Using the spin of an open shell in a 2-RDM bound: 7 electrons in 6 orbitals of O=CH···H···SCH₃ with H1 1.50 Å from C2 and 1.45 Å from S

The reacting complex O=CH···H···SCH₃, with H1 1.50 Å from C2 and 1.45 Å from S, in a straight line. Its heavy atoms lie in the xy plane. Bond lengths in Å: C2–O 1.19. We keep 7 electrons in 6 localized ROHF/cc-pVDZ orbitals of the doublet, and freeze the other 34. Filled in the mean field: 1 = σ(H1–S), 2 = π(C2–O), 3 = πz(C2–O). Half filled: 4 = sp(C2) − p(O) + p(S). Empty: 5 = πz*(C2–O), 6 = σ*(C2–H1–S).

H = Σ h_pq E_pq + ½ Σ (pq|rs)(E_pq E_rs − δ_qr E_ps), where E_pq = a_p†a_q + b_p†b_q, and a and b annihilate up and down electrons. Our bounds are for this finite model, defined by these rounded integrals, with h_pq = h_qp, (pq|rs) = (qp|rs) = (rs|pq) and all others zero. Repulsion integrals under 8 were replaced by their mean field. All energies are in millihartree.
h11 = −2469, h22 = −3155, h33 = −3106, h44 = −2423, h55 = −2626, h66 = −1768, h12 = −136, h14 = −270, h16 = 192, h24 = 165, h26 = −29, h35 = 216, h46 = −274
(11|11) = 562, (11|22) = 236, (11|33) = 226, (11|44) = 351, (11|55) = 266, (11|66) = 521, (22|22) = 646, (22|33) = 567, (22|44) = 389, (22|55) = 489, (22|66) = 261, (33|33) = 602, (33|44) = 373, (33|55) = 526, (33|66) = 253, (44|44) = 425, (44|55) = 420, (44|66) = 370, (55|55) = 562, (55|66) = 303, (66|66) = 530
(12|12) = 12, (14|14) = 70, (16|16) = 118, (23|23) = 27, (24|24) = 93, (25|25) = 16, (26|26) = 17, (34|34) = 11, (35|35) = 152, (45|45) = 25, (46|46) = 67, (56|56) = 9
(11|12) = −16, (11|14) = −36, (11|16) = −92, (11|24) = 63, (11|35) = 38, (11|46) = −35, (22|12) = 19, (22|14) = 62, (22|16) = −11, (22|24) = −122, (22|35) = −114, (22|46) = 86, (33|12) = 22, (33|14) = 64, (33|16) = −10, (33|24) = −87, (33|35) = −103, (33|46) = 86, (44|12) = 25, (44|14) = 63, (44|16) = −20, (44|24) = 32, (44|26) = 29, (44|35) = 32, (44|46) = 68, (55|12) = 33, (55|14) = 85, (55|16) = −13, (55|24) = −15, (55|26) = 33, (55|35) = 9, (55|46) = 107, (66|16) = −101, (66|24) = 64, (66|26) = 14, (66|35) = 46, (66|46) = −15
(12|14) = 27, (12|24) = 10, (12|26) = 11, (12|35) = 14, (12|46) = 22, (14|16) = −27, (14|24) = 9, (14|26) = 22, (14|35) = 19, (14|46) = 55, (15|45) = 9, (23|25) = −10, (23|45) = 14, (24|26) = 27, (24|35) = 93, (25|34) = 12, (26|35) = 33, (26|46) = 24, (34|45) = 8, (35|46) = 15, (45|56) = 14

How cheaply can we narrow the window on the energy E of the lowest doublet, and how much comes from its spin alone? The variational 2-RDM (two-electron reduced density matrix) lower bound, or bootstrap, is a semidefinite program. Its unknowns are the one- and two-body moments (expectation values), and it minimizes ⟨H⟩ under conditions that the true state meets. The moments that it finds, the minimizer, need not be those of any state. They can be taken real, and averaged over spin rotations and the changes of orbitals' signs that leave H unchanged. For an open shell, averaging over rotations makes the program smaller but the bound weaker. We start with the sum rules ⟨N⟩ = 7, ⟨E_pq N⟩ = 7⟨E_pq⟩ and ⟨S²⟩ = ¾, and with ⟨O†O⟩ ≥ 0 for every O that removes two electrons (the P condition), adds two (Q) or moves one (G). Our plan from the start is to take the state with Sz = S in place of the average over rotations. In the first step we compare that with some cheap conditions, and then we set a target for the gap. At each later step we try further conditions, going on to larger ones, up to a limit, if none gains much. We shortlist them by their results, and from that list keep the cheapest that meets the target, or else the cheapest that gains at least nine tenths as much as the best.

For orbital 1, say, α1 = a1†a1, β1 = b1†b1, α1′ = 1 − α1, n1 = E11, m1 = 2 − n1, S1 is its spin, and z1, s1 and d1 project on zero, single and double occupation. A configuration lists the number of electrons in each orbital. The upper bound comes from a trial state, here the lowest doublet eigenvector, at −12044.80. Its main configurations, with their weights rounded down, are 222100 93.5%, 220120 2.4%, 211210 1.4%, 122101 0.74%, 022102 0.56%, 221110 0.43%. Numbers are computed in floating point unless they are called proved. Proved bounds are rounded outwards. Unproved energies and gains can be off by 1 in their last digit, as we round them so that they add up. Working uses the printed numbers, an expectation value given without working uses the unrounded moments, and a 0 may be a small number rounded.

Step 1. P, Q and G give −12054.43, which leaves a gap of 9.63. We show a few of the moments, rounded, in units of 10⁻⁴. We mostly pick ones that differ a lot from the trial state's, or that a test below depends on.
moment | meaning | trial state | minimizer
d6 | σ*(C2–H1–S) doubly occupied | 62 | 115
n5 | electrons in πz*(C2–O) | 761 | 956
n5n6 | electrons in πz*(C2–O) times electrons in σ*(C2–H1–S) | 37 | 367
S3·S4 | spin correlation of πz(C2–O) and orbital 4 | −29 | 71
S4·S5 | spin correlation of orbital 4 and πz*(C2–O) | 9 | 52
S4·S6 | spin correlation of orbital 4 and σ*(C2–H1–S) | −42 | −75
E52E43 | electrons from π(C2–O) to πz*(C2–O) and from πz(C2–O) to orbital 4 | 499 | 134
Against the trial state, the minimizer changes the terms of H that move no electrons by +13.2. Among the others, it saves most on moving two electrons from π(C2–O) and πz(C2–O) to orbital 4 and πz*(C2–O) (−4.4), then an electron from σ(H1–S) to σ*(C2–H1–S) (−2.6), then a pair from σ(H1–S) to σ*(C2–H1–S) (−2.6).

In this step we search separately for inequalities that involve the total spin, and reserve up to two numbered tests for them, even if other kinds of test promise more. To find the other numbered tests, we scan thousands of simple inequalities and equations at the minimizer, and pick a few that it breaks, favouring short ones with a large estimated gain.

(1) While σ*(C2–H1–S) holds one electron, the other orbitals have spin 0 or 1, to make ½ in all. Then S6·S = ½(S² + S6² − (S − S6)²) is ¾ or −¼. So S6·S ≥ −¼ s6.
⟨S6·S⟩ = ⟨¾ s6 + S1·S6 + S2·S6 + S3·S6 + S4·S6 + S5·S6⟩ = ¾(33) + 6 + (−30) + 22 + (−75) + 9 ≈ −43
⟨¼ s6 + S6·S⟩ = ¼(33) + (−43) ≈ −35, which is impossible. The trial state gives 75. Mixing in 35/110 ≈ 32% of the trial state would repair it, so alone it can close at most that much of the gap.

(2) Let T = S3 + S5, the spin of πz(C2–O) and πz*(C2–O), and R = S − T. They must couple to spin ½, so T·S = ½(S² + T² − R²) is 0 if T² = 0, and otherwise has these ranges: T² = ¾, −¼ to ¾; T² = 2, −½ to 1. So T² − T·S ≥ 0.
⟨T·R⟩ = ⟨S1·S3 + S2·S3 + S3·S4 + S3·S6 + S1·S5 + S2·S5 + S4·S5 + S5·S6⟩ = 8 + (−90) + 71 + 22 + 15 + 22 + 52 + 9 = 109
With T·S = T² + T·R, ⟨T² − T·S⟩ = ⟨−T·R⟩ = −109, which is impossible. The trial state gives 25.8. So alone it can close at most 109/134.8 ≈ 81% of the gap.

(3) The spin of σ*(C2–H1–S) can't pair fully with π(C2–O) and orbital 4 at once. They have spin j ≤ 1, and its product with a spin ½ is at least −(j + 1)/2. So S6·(S2 + S4) ≥ −s6.
⟨s6 + S2·S6 + S4·S6⟩ = 33 + (−30) + (−75) = −72, which is impossible. The trial state gives 55.

Erdahl's T1 condition is ⟨O†O + OO†⟩ ≥ 0 for any sum O of products of three annihilators. The three-body terms cancel. T2 is like T1, but for products of a creator followed by two annihilators. T2′ extends T2 by letting each of its two squares add its own single annihilators, on any of the same orbitals, to O. Braces limit O to some orbitals. Three sets in braces give the orbitals for each of O's three factors. Doublet or quartet limits O to that spin.
A condition's cost is its number of Lagrange multipliers: one for an equation or inequality, and r(r + 1)/2 for each spin block with r rows, which makes 2034 for P, Q and G. Its least eigenvalue is that of its matrix at the current minimizer, in the moments' units, with a row for each distinct product of operators. Its gain is the rise in the bound when we add it and solve again.
Instead of averaging over rotations, we can take the member |ψ⟩ of the multiplet with Sz = S. Its up and down moments are then separate unknowns, the sum rules say that N↑ − 4, N↓ − 3 and S₊ = Σ a_p†b_p annihilate it, and each block has one change in Sz instead of one spin.
To search for good orbitals for a type of condition, we estimate the gains of many choices, solve with up to three of the most promising, and list the best. Other candidates may just take the orbitals of a numbered test. In all we solve with 15 conditions, and list 10.
condition | cost | least eigenvalue | gain
(2) alone | 1 | – | 0.31
(1) alone | 1 | – | 0.09
(1) for every choice of orbitals | 6 | – | 0.10
(2) for every choice of orbitals | 15 | – | 0.31
(3) for every choice of orbitals | 60 | – | 0.74
T1 on {6}{1,2,4,5}{1,2,3,4,6} | 433 | −50 | 2.71
T2 on {1,2,5,6}†{1,4}{4,6} | 484 | −70 | 2.13
T2′ on {1,4,6} | 606 | −72 | 2.13
quartet T2 on {1,2,4,6}†{1,3,4,6}{2,3,4,6} | 820 | −84 | 2.69
P, Q and G for Sz = S | 5772 | – | 6.08
Taking Sz = S gains most in this table, but we put a low cap on the others' cost. Adding all of T1 instead would gain 6.61 at a cost of 2695. As planned, we take Sz = S from now on, and the gap falls to 3.55. We set a target of 0.5.

Step 2.
moment | meaning | trial state | minimizer
z1 | σ(H1–S) empty | 64 | 75
m1n6 | holes in σ(H1–S) times electrons in σ*(C2–H1–S) | 331 | 385
n5n6 | electrons in πz*(C2–O) times electrons in σ*(C2–H1–S) | 37 | 260
α4 − β4 | spin density of orbital 4 | 9671 | 9598
α5 − β5 | spin density of πz*(C2–O) | 78 | 150

The negative eigenvalues of the whole T1 matrix, over spin orbitals, add up to −1188 in those units, with most weight on products of the orbitals 146 (9%), 136 (8%), 345 (6%) and 145 (6%). Those of T2 add up to −6371, led by 4†16 (3%), 5†16 (3%), 4†35 (3%) and 5†35 (2%).

(4) X = β4 + β6 − β1′ takes integer values, so X(X − 1) ≥ 0.
⟨½X(X − 1)⟩ = ⟨β1′ − β1′β4 − β1′β6 + β4β6⟩ = 150 − 108 − 94 + 35 = −17, which is impossible. The trial state gives 0.7.

(5) This tests the amplitude for moving an electron from π(C2–O) to orbital 4 with the T2 operators u = a1†b1b4, v = a1†b1b2 and w = a6†b4b6, writing (u,v) for ⟨u†v + vu†⟩.
(u,u) = ⟨α1′β1β4 + α1β1′β4′⟩ = ⟨β1′ − α1′β1′ + α1′β4 − β1′β4⟩ = 150 − 75 + 28 − 108 = −5, which is already impossible
(v,v) = ⟨α1′β1β2 + α1β1′β2′⟩ = ⟨α1′ − α1′β1′ − α1′β2′ + β1′β2′⟩ = 89 − 75 − 30 + 57 = 41
(w,w) = ⟨β4α6′β6 + β4′α6β6′⟩ = ⟨α6 − β4α6 + β4β6 − α6β6⟩ = 147 − 94 + 35 − 81 = 7
(u,v) = ⟨b4†b2α1′ − b4†b2β1′⟩ = 1 − (−26) = 27
(u,w) = ⟨a1†b6†b1a6⟩ = −13
(v,w) = 0
For O = 2u − v + w, (O,O) = 4(−5) + 41 + 7 − 4(27) + 4(−13) − 2(0) = −132, which is impossible. The trial state gives 27.8. So alone it can close at most 132/159.8 ≈ 83% of the gap.

(6) In a doublet, the spins of orbital 4 and πz*(C2–O) are correlated equally along every axis, since S4·S5 − 3 S4z S5z has spin 2, which can't couple ½ to ½.
⟨S4·S5 − 3 S4z S5z⟩ = ⟨−½ α4α5 + ½ β4α5 + ½ α4β5 − a4†b5†b4a5 − ½ β4β5⟩ = −½(415) + ½(166) + ½(307) − (−5) − ½(121) = −26.5, which is impossible.

We can ask that a few orbitals have a positive reduced density matrix, with only the electron numbers and spins that the other orbitals can complete. Its higher moments are new unknowns, shared with any other condition on those orbitals. Spin-resolved P, Q and G count only the part of O|ψ⟩ whose spin equals its Sz = M ≥ 0. With O′ = [S₊, O] and O″ = [S₊, O′], its squared norm is ⟨O†O⟩ − ⟨O′†O′⟩/(2M + 2) + ⟨O″†O″⟩/(2(2M + 2)(2M + 3)). The quadrupole sum rules say that all two-body operators of spin 2 have zero expectation in a doublet.
We solve with 15 conditions, and list 12.
condition | cost | least eigenvalue | gain
(4) alone | 1 | – | 0.13
(5) alone | 1 | – | 0.11
(5) with any coefficients | 6 | −22 | 0.12
quadrupole sum rules | 120 | – | 0.37
density matrix of {1,4,6} | 218 | – | 1.39
T2 on {2,4,6}†{6}{1,4} | 384 | −20 | 0.20
T2′ on {2,4,6}†{3}{5} | 392 | −32 | 0.18
T1 on {1,2,4,6} | 620 | −35 | 1.60
spin-resolved P | 786 | −27 | 0.14
spin-resolved Q | 786 | −49 | 0.23
density matrices of {1,2,4}, {1,2,6}, {1,4,6} and {2,4,6} | 872 | – | 1.86
spin-resolved G | 3294 | −60 | 0.99
We keep the density matrices of {1,2,4}, {1,2,6}, {1,4,6} and {2,4,6}, and the gap falls to 1.69.

Step 3. The unit is now 10⁻⁵.
moment | meaning | trial state | minimizer
m3n6 | holes in πz(C2–O) times electrons in σ*(C2–H1–S) | 365 | 1387
n5n6 | electrons in πz*(C2–O) times electrons in σ*(C2–H1–S) | 366 | 1604
α4 − β4 | spin density of orbital 4 | 96708 | 96413
α5 − β5 | spin density of πz*(C2–O) | 777 | 910
E42E53 | electrons from π(C2–O) to orbital 4 and from πz(C2–O) to πz*(C2–O) | −16366 | −17047

The negative eigenvalues of T1 add up to −5679, led by 136 (12%), 445 (9%), 345 (8%) and 355 (6%). Those of T2 add up to −27468, led by 5†35 (4%), 3†45 (4%), 3†35 (4%) and 5†16 (4%).

(7) In a doublet, the spins of πz(C2–O) and πz*(C2–O) are correlated equally along every axis, since 3 S3z S5z − S3·S5 has spin 2, which can't couple ½ to ½.
⟨3 S3z S5z − S3·S5⟩ = ⟨−½ α3′α5 + ½ β3′α5 + ½ α3′β5 + a3†b5†b3a5 − ½ β3′β5⟩ = −½(4126) + ½(3016) + ½(2792) + 873 − ½(3526) = −49, which is impossible.

We solve with 17 conditions, and list 12.
condition | cost | least eigenvalue | gain
quadrupole sum rules | 120 | – | 0.17
T2′ on {2,4}†{5}{3,5} | 278 | −59 | 0.01
T1 on {1,2,4,6} | 620 | −100 | 0.27
density matrices of {1,4,5}, {1,5,6} and {3,4,5} | 654 | – | 0.17
spin-resolved P | 786 | −171 | 0.02
spin-resolved Q | 786 | −303 | 0.08
density matrices of {1,4,5}, {1,5,6}, {2,3,5} and {3,4,5} | 872 | – | 0.20
T1 on {4,5}{3,4,5}{2,3,4,6} | 1048 | −338 | 0.23
T2 on {1,2,4,5,6}†{5}{3,4,5} | 1370 | −166 | 0.10
T1 on {1,2,4,5,6} | 2660 | −162 | 0.44
spin-resolved G | 3294 | −361 | 0.25
T2′ on {2,3,4,5}†{3,4,5}{3,4,5} | 3348 | −320 | 0.15
We keep T1 on {1,2,4,5,6}, and the gap falls to 1.25.

Step 4. The unit is now 10⁻⁴.
moment | meaning | trial state | minimizer
z3 | πz(C2–O) empty | 270 | 278
n5n6 | electrons in πz*(C2–O) times electrons in σ*(C2–H1–S) | 37 | 124
α2 − β2 | spin density of π(C2–O) | 167 | 173
α4 − β4 | spin density of orbital 4 | 9671 | 9657
E54² | a pair from orbital 4 to πz*(C2–O) | −6 | −43
Against the trial state, the minimizer changes the terms of H that move no electrons by +2.52. Among the others, it saves most on moving two electrons from π(C2–O) and πz(C2–O) to orbital 4 and πz*(C2–O) (−1.33), then a pair from πz(C2–O) to πz*(C2–O) (−1.03).

The negative eigenvalues of T1 add up to −325, led by 345 (9%), 136 (8%), 355 (8%) and 445 (7%). Those of T2 add up to −1709, led by 5†35 (5%), 3†35 (4%), 4†35 (4%) and 3†45 (4%).

(8) This tests the amplitude for moving an electron from πz(C2–O) to πz*(C2–O) with the T2 operators u = a3†b3b5, v = a4†b3b4, w = a2†b3b4 and x = a6†b3b6.
(u,u) = ⟨α3′β3β5 + α3β3′β5′⟩ = ⟨β3′ − α3′β3′ + α3′β5 − β3′β5⟩ = 12
(v,v) = ⟨β3α4′β4 + β3′α4β4′⟩ = ⟨β4 + β3′α4 − β3′β4 − α4β4⟩ = 295
(w,w) = ⟨α2′β3β4 + α2β3′β4′⟩ = ⟨β3′ − α2′β3′ + α2′β4 − β3′β4⟩ = 268
(x,x) = ⟨β3α6′β6 + β3′α6β6′⟩ = ⟨β6 + β3′α6 − β3′β6 − α6β6⟩ = 46
(u,v) = ⟨−a4†b5†b4a3⟩ = 58
(u,w) = ⟨−a2†b5†b4a3⟩ = 39
(u,x) = ⟨−a6†b5†b6a3⟩ = 0
(v,w) = ⟨a4†a2β3′ − a4†a2β4⟩ = 6
(v,x) = ⟨−a4†b6†b4a6⟩ = −29
(w,x) = ⟨−a6†b4†b6a2⟩ = −6
For O = 15u − 3v − 2w − 2x, (O,O) = 225(12) + 9(295) + 4(268) + 4(46) − 90(58) − 60(39) − 60(0) + 12(6) + 12(−29) + 8(−6) = −1273, which is impossible. The trial state gives 478.

(9) This tests the amplitude for moving two electrons from πz(C2–O) and orbital 4 to π(C2–O) and πz*(C2–O) with the T1 operators u = b3a5b5, v = b3a4b4 and w = b2a4b5.
(u,u) = ⟨β3α5β5 + β3′α5′β5′⟩ = ⟨β3′ − β3′α5 − β3′β5 + α5β5⟩ = 363 − 296 − 350 + 288 = 5
(v,v) = ⟨β3α4β4 + β3′α4′β4′⟩ = ⟨β3′ − β3′α4 − β3′β4 + α4β4⟩ = 363 − 326 − 98 + 197 = 136
(w,w) = ⟨β2α4β5 + β2′α4′β5′⟩ = ⟨β2′ − β2′α4 − β2′β5 + α4β5⟩ = 199 − 189 − 81 + 323 = 252
(u,v) = ⟨a5†b5†b4a4⟩ = −22
(u,w) = ⟨a5†b3†b2a4⟩ = −7
(v,w) = ⟨b2†b5†b4b3⟩ = −168
For O = 5u + 3v + 2w, (O,O) = 25(5) + 9(136) + 4(252) + 30(−22) + 20(−7) + 12(−168) = −459, which is impossible. The trial state gives 220.

We solve with 15 conditions, and list 12.
condition | cost | least eigenvalue | gain
T1 on {2,3}{4,5}{4,5} | 116 | −13 | 0.04
quadrupole sum rules | 120 | – | 0.09
spin-resolved Q | 786 | −16 | 0.06
spin-resolved P | 786 | −4.0 | 0.00
density matrices of {1,3,5}, {2,3,5}, {3,4,5} and {3,5,6} | 872 | – | 0.06
T2′ on {2,4,5}†{5}{3,4,5} | 912 | −5.8 | 0.04
T2 on {2,3,4,6}†{3}{4,5,6} | 1488 | −5.3 | 0.02
spin-resolved G | 3294 | −19 | 0.13
T2 on {2,3,4,5,6}†{3,4}{3,4,5} | 3320 | −12 | 0.12
T2′ on {1,2,3,4,5,6}†{3,4,5}{3,4,5} | 7482 | −27 | 0.20
T2 on {1,3,4,5}†{2,3,4,5}{2,3,4,5} | 8432 | −19 | 0.16
all of T1 | 8610 | −31 | 0.53
We keep all of T1, and the gap falls to 0.72.

Step 5.
moment | meaning | trial state | minimizer
m1n5 | holes in σ(H1–S) times electrons in πz*(C2–O) | 20 | 48
n5n6 | electrons in πz*(C2–O) times electrons in σ*(C2–H1–S) | 37 | 65
α2 − β2 | spin density of π(C2–O) | 167 | 173
α4 − β4 | spin density of orbital 4 | 9671 | 9658
E42E53 | electrons from π(C2–O) to orbital 4 and from πz(C2–O) to πz*(C2–O) | −1637 | −1696

The negative eigenvalues of T2 add up to −172, led by 3†35 (9%), 5†35 (8%), 3†25 (7%) and 3†34 (3%).

condition | cost | least eigenvalue | gain
quadrupole sum rules | 120 | – | 0.04
spin-resolved Q | 786 | −0.62 | 0.01
spin-resolved P | 786 | −0.02 | 0.00
T2 on {2,3,4,5}†{3,5}{3,4,5} | 2136 | −0.46 | 0.00
spin-resolved G | 3294 | −2.9 | 0.02
T2′ on {2,3,4,5}†{3,5}{2,3,4,5} | 6272 | −1.7 | 0.01
T2′ on {1,2,3,4,5,6}†{3,4,5}{3,4,5} | 7482 | −0.60 | 0.00
T2′ on {1,2,4,6} | 9912 | −2.6 | 0.05
T2′ on {1,2,3,4,5}†{5,6}{2,3,4,5,6} | 17516 | −7.5 | 0.27
T2 on {1,2,3,4,5,6}†{3,5}{2,3,4,5,6} | 20988 | −6.6 | 0.21
The last addition has cut the gain of T2′ on {1,2,3,4,5,6}†{3,4,5}{3,4,5} from 0.20 to 0.00. We keep T2′ on {1,2,3,4,5}†{5,6}{2,3,4,5,6}, and the gap falls to 0.45.

That meets the target. All three spin-resolved conditions and the quadrupole sum rules, in place of our additions, would leave 2.20. Leaving out each addition in turn would lose 0.10, 0.00, 0.23 and 0.27. So T1 on {1,2,4,5,6}, the costliest that the target can spare, could now be dropped, which would save 2660 and leave a gap of 0.45. For comparison, P, Q and G for Sz = S would leave 0.79 with all of T1 at a cost of 8610, or 0.04 with all of T2′ at a cost of 109632.

For the conditions that we kept, the Lagrange multipliers write H as a constant plus terms with nonnegative expectation values (a sum-of-squares certificate, too long to print). Rounding them and the trial state, checking in exact arithmetic and rounding the result outwards proves −12045.26 ≤ E ≤ −12044.80.
Evaluating the certificate in the trial state shows where the remaining gap is, rounded so as to add up: 0.01 in P, 0.03 in Q, 0.19 in G, 0.03 in the density matrices of {1,2,4}, {1,2,6}, {1,4,6} and {2,4,6}, 0.10 in all of T1 and 0.09 in T2′ on {1,2,3,4,5}†{5,6}{2,3,4,5,6}. The other condition has under 0.01.